Checking a proposed bound for a cluster–Ising model on a triangle with a tail

Each site has a spin ½ with Pauli matrices X, Y, Z, and a string is a product of these. A bound on the lowest eigenvalue E₀ is claimed by adding the numbered lines. Is the proof sound, and is the claim true?
  (a) H = −4X₁Z₂Z₃ − 4Z₁X₂Z₃ − 4Z₁Z₂X₃Z₄ − 4Z₃X₄ + X₁X₂ + X₁X₃ + X₂X₃ + X₃X₄
    (1) X₁X₂ + X₁X₃ + X₂X₃ ≥ −1, as the strings commute, and their product keeps the three terms from all being negative
    (2) −4X₁Z₂Z₃ ≥ −4
    (3) −4Z₁X₂Z₃ + X₃X₄ − 4Z₃X₄ ≥ −√33, as these anticommute
    (4) −4Z₁Z₂X₃Z₄ ≥ −4
    Claim: E₀ ≥ −9 − √33
  (b) H = −2X₁Z₂Z₃ − 2Z₁X₂Z₃ − 2Z₁Z₂X₃Z₄ − 2Z₃X₄ − 2Z₁Z₂ − Z₁Z₃ − Z₂Z₃ − 2Z₃Z₄
    (1) −2Z₁Z₂ − 2Z₁X₂Z₃ ≥ −2√2, as these anticommute
    (2) −Z₁Z₃ − 2X₁Z₂Z₃ ≥ −√5, as these anticommute
    (3) −Z₂Z₃ − 2Z₁Z₂X₃Z₄ ≥ −√5, as these anticommute
    (4) −2Z₃X₄ − 2Z₃Z₄ ≥ −2√2, as these anticommute
    Claim: E₀ ≥ −4√2 − 2√5
  (c) H = −2X₁Z₂Z₃ − 4Z₁X₂Z₃ − 2Z₁Z₂X₃Z₄ − 2Z₃X₄ − 4X₁X₂ − X₁X₃ − X₂X₃ − X₃X₄
    (1) −4X₁X₂ − 4Z₁X₂Z₃ ≥ −4√2, as these anticommute
    (2) −X₁X₃ − 2X₁Z₂Z₃ ≥ −√5, as these anticommute
    (3) −X₂X₃ − 2Z₃X₄ ≥ −√5, as these anticommute
    (4) −X₃X₄ − 2Z₁Z₂X₃Z₄ ≥ −√5, as these anticommute
    Claim: E₀ ≥ −4√2 − 3√5
  (d) H = −X₁Z₂Z₃ − Z₁X₂Z₃ − Z₁Z₂X₃Z₄ − Z₃X₄ + X₁X₂ + X₁X₃ + X₂X₃ + X₃X₄
    (1) X₁X₂ + X₁X₃ + X₂X₃ ≥ −1, as one term is frustrated
    (2) −Z₁X₂Z₃ ≥ −1
    (3) X₃X₄ − Z₃X₄ ≥ −√2, as these anticommute
    (4) −Z₁Z₂X₃Z₄ ≥ −1
    Claim: E₀ ≥ −3 − √2

Proved bounds are rounded outwards (lower ones down, upper ones up). Percentages come from the rounded numbers as printed.

(a) Line by line:
(1) (X₁X₂)(X₁X₃) = X₂X₃, so when the first two terms are negative the third is positive. The cheapest term to give up leaves −1.
(2) (−4X₁Z₂Z₃)² = 16, so the minimum is −4.
(3) Z₁X₂Z₃ and Z₃X₄ commute, and leave the cross term 2(−4Z₁X₂Z₃)(−4Z₃X₄) = 32Z₁X₂X₄. The square is 33 + 32Z₁X₂X₄, so the minimum is −√65, not −√33.
(4) (−4Z₁Z₂X₃Z₄)² = 16, so the minimum is −4.
The left sides add up to H. With line (3) corrected, the argument proves only E₀ ≥ −1 − 4 − √65 − 4 = −9 − √65 ≥ −17.0623, against the claimed −9 − √33 ≈ −14.7446.

For an upper bound, take the state with Z₁X₂Z₃ = X₁Z₂Z₃ = Z₃X₄ = Z₁Z₂X₃Z₄ = 1. Only products of the fixed strings have nonzero means, so ⟨X₁X₂⟩ = ⟨X₁X₃⟩ = ⟨X₂X₃⟩ = ⟨X₃X₄⟩ = 0. This gives ⟨H⟩ = −4 − 4 − 4 − 4 = −16. That is below the claimed bound, so the claim is false.

Hence −17.0623 ≤ E₀ ≤ −16, a gap of 6.6% of the trial energy's depth below the spectrum's mean (at 0). Numerically (uncertified) E₀ ≈ −16.1646, so the lower bound has 85% of the slack.

(b) Line by line:
(1) (−2Z₁Z₂ − 2Z₁X₂Z₃)² = 8, so the minimum is −2√2.
(2) (−Z₁Z₃ − 2X₁Z₂Z₃)² = 5, so the minimum is −√5.
(3) (−Z₂Z₃ − 2Z₁Z₂X₃Z₄)² = 5, so the minimum is −√5.
(4) (−2Z₃X₄ − 2Z₃Z₄)² = 8, so the minimum is −2√2.
The left sides add up to H. So the proof is sound, and E₀ ≥ −4√2 − 2√5 ≥ −10.1290.

For an upper bound, start from the state with Z₁X₂Z₃ = X₁Z₂Z₃ = Z₃X₄ = Z₁Z₂X₃Z₄ = 1. With c = cos θ and s = sin θ, U = exp(iθG/2) has U†PU = cP + i·sPG if P anticommutes with G. Apply U in turn for
  G = Y₄, c₁ = 15/17, s₁ = 8/17
  G = Y₂Z₃, c₂ = 15/17, s₂ = 8/17
  G = Z₁Y₃Z₄, c₃ = 24/25, s₃ = 7/25
  G = Y₁Z₂, c₄ = 24/25, s₄ = 7/25
Only products of the fixed strings have nonzero means in the starting state, so ⟨X₁Z₂Z₃⟩ = c₂c₄ − c₁s₂s₃s₄ = 29424/36125, ⟨Z₁X₂Z₃⟩ = c₂c₃ = 72/85, ⟨Z₁Z₂X₃Z₄⟩ = c₁c₃c₄ = 1728/2125, ⟨Z₃X₄⟩ = c₁ = 15/17, ⟨Z₁Z₂⟩ = s₂c₄ + c₁c₂s₃s₄ = 741/1445, ⟨Z₁Z₃⟩ = c₁s₂s₃c₄ + c₂s₄ = 12957/36125, ⟨Z₂Z₃⟩ = c₁s₃ = 21/85, ⟨Z₃Z₄⟩ = s₁c₃ = 192/425. This gives ⟨H⟩ = −2·(29424/36125) − 2·(72/85) − 2·(1728/2125) − 2·(15/17) − 2·(741/1445) − 12957/36125 − 21/85 − 2·(192/425) ≤ −9.2490.

Hence −10.1290 ≤ E₀ ≤ −9.2490, a gap of 9.5% of the trial energy's depth below the spectrum's mean (at 0). Numerically E₀ ≈ −9.4257, so the lower bound has 80% of the slack.

(c) Line by line:
(1) (−4X₁X₂ − 4Z₁X₂Z₃)² = 32, so the minimum is −4√2.
(2) (−X₁X₃ − 2X₁Z₂Z₃)² = 5, so the minimum is −√5.
(3) (−X₂X₃ − 2Z₃X₄)² = 5, so the minimum is −√5.
(4) (−X₃X₄ − 2Z₁Z₂X₃Z₄)² = 5, so the minimum is −√5.
The left sides add up to H. So the proof is sound, and E₀ ≥ −4√2 − 3√5 ≥ −12.3651.

For an upper bound, start from the state with Z₁X₂Z₃ = X₁Z₂Z₃ = Z₃X₄ = Z₁Z₂X₃Z₄ = 1. Apply U in turn for
  G = Y₁Z₃, c₁ = 4/5, s₁ = −3/5
  G = X₁Y₃X₄, c₂ = 24/25, s₂ = −7/25
Then ⟨X₁Z₂Z₃⟩ = c₁c₂ = 96/125, ⟨Z₁X₂Z₃⟩ = c₁ = 4/5, ⟨Z₁Z₂X₃Z₄⟩ = ⟨Z₃X₄⟩ = c₂ = 24/25, ⟨X₁X₂⟩ = −s₁ = 3/5, ⟨X₁X₃⟩ = −s₂ = 7/25, ⟨X₂X₃⟩ = s₁s₂ = 21/125, ⟨X₃X₄⟩ = 0. This gives ⟨H⟩ = −2·(96/125) − 4·(4/5) − 2·(24/25) − 2·(24/25) − 4·(3/5) − 7/25 − 21/125 = −11.424.

Hence −12.3651 ≤ E₀ ≤ −11.424, a gap of 8.2% of the trial energy's depth below the spectrum's mean (at 0). Numerically E₀ ≈ −11.5878, so the lower bound has 83% of the slack.

(d) Line by line:
(1) (X₁X₂)(X₁X₃) = X₂X₃, so when the first two terms are negative the third is positive. The cheapest term to give up leaves −1.
(2) (−Z₁X₂Z₃)² = 1, so the minimum is −1.
(3) (X₃X₄ − Z₃X₄)² = 2, so the minimum is −√2.
(4) (−Z₁Z₂X₃Z₄)² = 1, so the minimum is −1.
The left sides add up to H − (−X₁Z₂Z₃), not to H. With the missing term bounded by its size, the argument proves only E₀ ≥ −1 − 1 − √2 − 1 − 1 = −4 − √2 ≥ −5.4143, against the claimed −3 − √2 ≈ −4.4142.

For an upper bound, start from the state with Z₁X₂Z₃ = X₁Z₂Z₃ = Z₃X₄ = Z₁Z₂X₃Z₄ = 1. Apply U in turn for
  G = Y₁Z₃, c₁ = 15/17, s₁ = 8/17
  G = Y₃, c₂ = 24/25, s₂ = 7/25
  G = Z₁Y₃, c₃ = 24/25, s₃ = 7/25
Then ⟨X₁Z₂Z₃⟩ = c₁c₂ = 72/85, ⟨Z₁X₂Z₃⟩ = c₁c₂c₃ = 1728/2125, ⟨Z₁Z₂X₃Z₄⟩ = ⟨Z₃X₄⟩ = c₂c₃ = 576/625, ⟨X₁X₂⟩ = −s₁c₃ = −192/425, ⟨X₁X₃⟩ = 0, ⟨X₂X₃⟩ = −c₁c₂s₃ = −504/2125, ⟨X₃X₄⟩ = −s₂c₃ = −168/625. This gives ⟨H⟩ = −72/85 − 1728/2125 − 576/625 − 576/625 − 192/425 − 504/2125 − 168/625 = −1896/425 ≤ −4.4611. That is below the claimed bound, so the claim is false.

Hence −5.4143 ≤ E₀ ≤ −4.4611, a gap of 21% of the trial energy's depth below the spectrum's mean (at 0). Numerically E₀ ≈ −4.5474, so the lower bound has 91% of the slack.